The three lowest ³S levels of O⁶⁺, with all forces screened at κ = 0.06

Two electrons move in continuous space around a fixed nucleus of charge 8. In atomic units,
H = p₁²/2 + p₂²/2 − 8exp(−0.06r₁)/r₁ − 8exp(−0.06r₂)/r₂ + exp(−0.06r₁₂)/r₁₂.
The ³S sector has L = 0, even parity and antisymmetry in the positions of 1 and 2. Its continuum starts at E∞, the screened 1s energy of O⁷⁺. Enclose its lowest levels E₁ ≤ E₂ ≤ E₃, relative to the binding energies Bₖ = E∞ − Eₖ, taking the bound on E₄ from a homotopy.

Bounds and the final ranges are rounded outwards (lower ends down, upper ends up), but Ritz values along the path to the nearest. Gaps, shortfalls and margins come from the printed numbers, unless stated otherwise.

The start. Dropping exp(−0.06r₁₂)/r₁₂ leaves H(0), two electrons in −8exp(−0.06r)/r. Counting nodes in interval arithmetic gives −31.522686638 ≤ E∞ ≤ −31.522686637. Every other orbital lies above −7.6, and twice that exceeds E∞, so below E∞ one electron stays in 1s. Screening raises a level by between 0 and 0.48:
orbital | Coulomb | screened ≥ | Coulomb + 0.48
2s | −8.0000 | −7.5307 | −7.5200
3s | −3.5556 | −3.0991 | −3.0756
4s | −2.0000 | −1.5607 | −1.5200
5s | −1.2800 | −0.8615 | −0.8000
6s | −0.8889 | −0.4944 | −0.4089
7s | −0.6531 | −0.2849 | −0.1731
8s | −0.5000 | −0.1601 | −0.0200
Adding E∞, the lowest ³S levels of H(0) are at least −39.054 (1s2s), −34.622 (1s3s), −33.084 (1s4s), −32.385 (1s5s), −32.018 (1s6s), −31.808 (1s7s) and −31.683 (1s8s).

The homotopy. H(t) = H(0) + t exp(−0.06r₁₂)/r₁₂ increases with t, so a lower bound on a level holds for all later t. Each step picks a t at which level j is still under the known bound ρ on level j + 1, and bounds level j by Temple's inequality, Eⱼ ≥ ⟨H⟩ − σ²/(ρ − ⟨H⟩), for a function of 93 terms with variance σ². It starts from H(0)'s level 5, and rounds each bound down:
t | known | ⟨H(t)⟩ | σ² | new
1 | E₅ ≥ −32.018 | −32.1663 | 4.68e-5 | E₄ ≥ −32.167
So the index falls from 5 to 4, and that level's Ritz value at t = 1 is −32.166.

The lowest Ritz values along the path, in the homotopy's space of 93 terms:
t | E₁ | E₂ | E₃ | E₄
0 | −39.053 | −34.622 | −33.083 | −32.384
0.25 | −38.695 | −34.451 | −32.989 | −32.327
0.5 | −38.343 | −34.284 | −32.897 | −32.272
0.75 | −37.997 | −34.122 | −32.807 | −32.218
1 | −37.657 | −33.963 | −32.721 | −32.166

Temple and Lehmann. Take the bound on E₄ as ρ = −32.167. No level lies between E₃ and ρ, so (H − E₃)(H + 32.167) ≥ 0. Any ψ with ⟨H⟩ < −32.167 and variance σ² then gives E₃ ≥ ⟨H⟩ − σ²/(−32.167 − ⟨H⟩). Temple's bound uses the third Rayleigh–Ritz function, and Lehmann's the function that maximizes the right-hand side, among
ψ = P(Ω) exp(−8r₁ − 1.8r₂) + P(Ω − 2) exp(−12r₁ − 12r₂) − (1 ↔ 2),
where each P(n) is any polynomial of degree n in r₁, r₂, r₁₂ (absent for n < 0). The table gives the Ritz upper bound, that function's variance, the two lower bounds, and the gap from Lehmann to Ritz.
Ω | terms | Ritz | σ² | Temple | Lehmann | gap/B₃ | seconds
1 | 4 | 1.0 | 631 | – | – | – | 0.02
2 | 10 | −30.3 | 222 | – | – | – | 0.04
3 | 21 | −32.7205 | 0.00593 | −32.732 | −32.7242 | 0.0031 | 0.1
4 | 38 | −32.72085 | 0.00527 | −32.7304 | −32.72159 | 6.2e-4 | 0.3
5 | 63 | −32.720907 | 2.30e-4 | −32.72133 | −32.72106 | 1.3e-4 | 0.7
6 | 97 | −32.720907 | 6.09e-5 | −32.72102 | −32.720943 | 3.0e-5 | 2
7 | 142 | −32.72090788 | 1.17e-5 | −32.720930 | −32.7209132 | 4.4e-6 | 3
8 | 199 | −32.72090790 | 1.67e-6 | −32.7209110 | −32.72090863 | 6.1e-7 | 5
Up to Ω = 2 the Ritz value exceeds −32.167, so no lower bound is given. At Ω = 3, by the unrounded values, Lehmann gives up about 2.4e-5 in ⟨H⟩ to cut σ² from 0.00593 to 0.00201. Interval arithmetic certifies −32.72090863 ≤ E₃ ≤ −32.72090790, and the upper bound gives the scale B₃ ≈ 1.198.

A certificate of 10 terms:
ψ = (1 − 6.27r₂ − 0.116r₁₂ + 8.05r₂² − 0.000302r₁r₁₂ + 0.1r₁₂² − 2.5r₂³ − 0.031r₁₂³ + 0.00391r₂r₁₂³) exp(−8r₁ − 1.8r₂) + (1.2r₂r₁₂) exp(−12r₁ − 12r₂) − (1 ↔ 2)
has ⟨H⟩ ≈ −32.72050 and σ² ≈ 0.00221. Subtracting 0.00221/0.5535 gives E₃ ≥ −32.7245, which is 0.0030 B₃ short of the upper bound. Refitting without each term in turn, with unrounded coefficients, multiplies the shortfall by 300, 320, 5.0, 340, 1.0, 2.8, 370, 1.6, 1.2, 1.8.

Where the slack in E₃ is. By quadrature, each range of the larger distance holds these shares of the Ritz function's probability and variance:
max(r₁, r₂) | probability at Ω = 6 | σ² at Ω = 3 | σ² at Ω = 6
below 0.06 | < 0.1% | 1.4% | 1.1%
0.06 to 0.5 | 1.7% | 58.9% | 65.5%
0.5 to 3 | 27.9% | 32.5% | 30.2%
3 to 8 | 70.4% | 7.2% | 3.1%
above 8 | < 0.1% | < 0.1% | 0.1%

Level 2. The lower bound on E₃, rounded down, now serves as ρ = −32.73, with
ψ = P(Ω) exp(−8r₁ − 2.3r₂) + P(Ω − 2) exp(−12r₁ − 12r₂) − (1 ↔ 2).
Ω | terms | Ritz | σ² | Temple | Lehmann | gap/B₂ | seconds
1 | 4 | −31.8 | 212 | – | – | – | 0.02
2 | 10 | −33.958 | 0.216 | −34.14 | −33.978 | 0.0082 | 0.04
3 | 21 | −33.9634 | 0.00532 | −33.9678 | −33.9649 | 6.1e-4 | 0.1
4 | 38 | −33.96349 | 4.33e-4 | −33.96385 | −33.96372 | 9.4e-5 | 0.2
5 | 63 | −33.963498 | 1.82e-4 | −33.96365 | −33.963548 | 2.0e-5 | 0.6
6 | 97 | −33.9634989 | 3.66e-5 | −33.963529 | −33.963510 | 4.5e-6 | 2
7 | 142 | −33.96349899 | 5.95e-6 | −33.9635039 | −33.9635004 | 5.8e-7 | 3
Up to Ω = 1 the Ritz value exceeds −32.73, so no lower bound is given. At Ω = 2, by the unrounded values, Lehmann gives up about 0.0025 in ⟨H⟩ to cut σ² from 0.216 to 0.0255. So −33.9635004 ≤ E₂ ≤ −33.96349899, and the upper bound gives the scale B₂ ≈ 2.441.

A certificate of 9 terms:
ψ = (1 − 5.78r₂ − 0.133r₁₂ + 5.44r₂² − 0.00238r₁r₁₂ + 0.0918r₁₂² − 0.444r₂³ − 0.0163r₁₂³) exp(−8r₁ − 2.3r₂) + (1.37r₂r₁₂) exp(−12r₁ − 12r₂) − (1 ↔ 2)
has ⟨H⟩ ≈ −33.96326 and σ² ≈ 0.00462. Subtracting 0.00462/1.23326 gives E₂ ≥ −33.9671, which is 0.0015 B₂ short of the upper bound. Refitted without each term in turn, the shortfall grows by factors of 40, 50, 4.8, 28, 1.0, 2.4, 2.7, 1.4, 1.9.

What mattered for E₂. With the space at Ω = 6 restricted in one way at a time, the unrounded bounds lie this far from the unrounded Ritz value at Ω = 7, in units of B₂:
restriction | terms | Ritz above | Lehmann below
full space | 97 | 2.2e-8 | 4.3e-6
without exp(−12r₁ − 12r₂) | 84 | 2.1e-7 | 2.8e-5
no r₁₂ in P | 34 | 1.7e-4 | 0.0049
even powers of r₁₂ in P | 58 | 1.7e-5 | 0.0021
P linear in r₁₂ | 59 | 2.4e-6 | 3.3e-4
P quadratic in r₁₂ | 76 | 1.1e-7 | 2.4e-5

Level 1. The lower bound on E₂, rounded down, now serves as ρ = −33.97, with
ψ = P(Ω) exp(−8r₁ − 4.5r₂) + P(Ω − 2) exp(−12r₁ − 12r₂) − (1 ↔ 2).
Ω | terms | Ritz | σ² | Temple | Lehmann | gap/B₁ | seconds
0 | 1 | −32.6 | 547 | – | – | – | 0.01
1 | 4 | −37.51 | 10.5 | −40.5 | −38.02 | 0.083 | 0.01
2 | 10 | −37.652 | 0.473 | −37.79 | −37.664 | 0.0020 | 0.03
3 | 21 | −37.65717 | 0.0180 | −37.6621 | −37.65739 | 3.6e-5 | 0.08
4 | 38 | −37.6572575 | 1.98e-4 | −37.657312 | −37.657271 | 2.2e-6 | 0.2
Up to Ω = 0 the Ritz value exceeds −33.97, so no lower bound is given. At Ω = 2, by the unrounded values, Lehmann gives up about 0.011 in ⟨H⟩ to cut σ² from 0.473 to 0.0801. So −37.657271 ≤ E₁ ≤ −37.6572575, and the upper bound gives the scale B₁ ≈ 6.135.

A certificate of 8 terms:
ψ = (1 − 3.62r₂ − 0.14r₁ + 0.457r₁r₂ − 0.446r₂r₁₂ − 0.367r₁r₁₂ + 0.161r₁₂² − 2.41r₂³) exp(−8r₁ − 4.5r₂) − (1 ↔ 2)
has ⟨H⟩ ≈ −37.65694 and σ² ≈ 0.00593. Subtracting 0.00593/3.68694 gives E₁ ≥ −37.6586, which is 2.2e-4 B₁ short of the upper bound. Refitted without each term in turn, the shortfall grows by factors of 57, 180, 1.5, 3.3, 11, 4.7, 4.2, 140.

Uncertified moments of three trial functions for E₁, where a cusp is the mean logarithmic slope of ψ at contact:
function | Ritz, Ω = 2 | Lehmann, Ω = 2 | Ritz, Ω = 4
⟨r₁⟩ = ⟨r₂⟩ | 0.4924 | 0.4796 | 0.4973
⟨r₁₂⟩ | 0.8287 | 0.8043 | 0.8381
⟨1/r₁₂⟩ | 1.414 | 1.454 | 1.406
cusp in r₁ (Kato's value: −8) | −7.970 | −7.997 | −8.000

What the starting level buys:
start at t = 0 | steps in t | E₄ ≥ | margin over E₃'s upper bound, in B₃
E₄ ≥ −32.385 | none | −32.385 | 0.28
E₅ ≥ −32.018 | 1 | −32.167 | 0.46
E₆ ≥ −31.808 | 1, 1 | −32.167 | 0.46
E₇ ≥ −31.683 | 1, 1, 1 | −32.167 | 0.46

What follows. One unit of energy is about 27.211 eV, and the approximate values come from the lower ends. The last 2 columns show how far each lower bound falls short of the best upper one, divided by that level's scale.
k | Bₖ | ≈ Bₖ in eV | H(0) | Lehmann
1 | 6.1345708 to 6.1345844 | 167 | 0.23 | 2.2e-6
2 | 2.44081235 to 2.44081377 | 66.4 | 0.27 | 5.8e-7
3 | 1.19822126 to 1.19822200 | 32.6 | 0.30 | 6.1e-7
The fourth ³S level is bound by at most 0.65.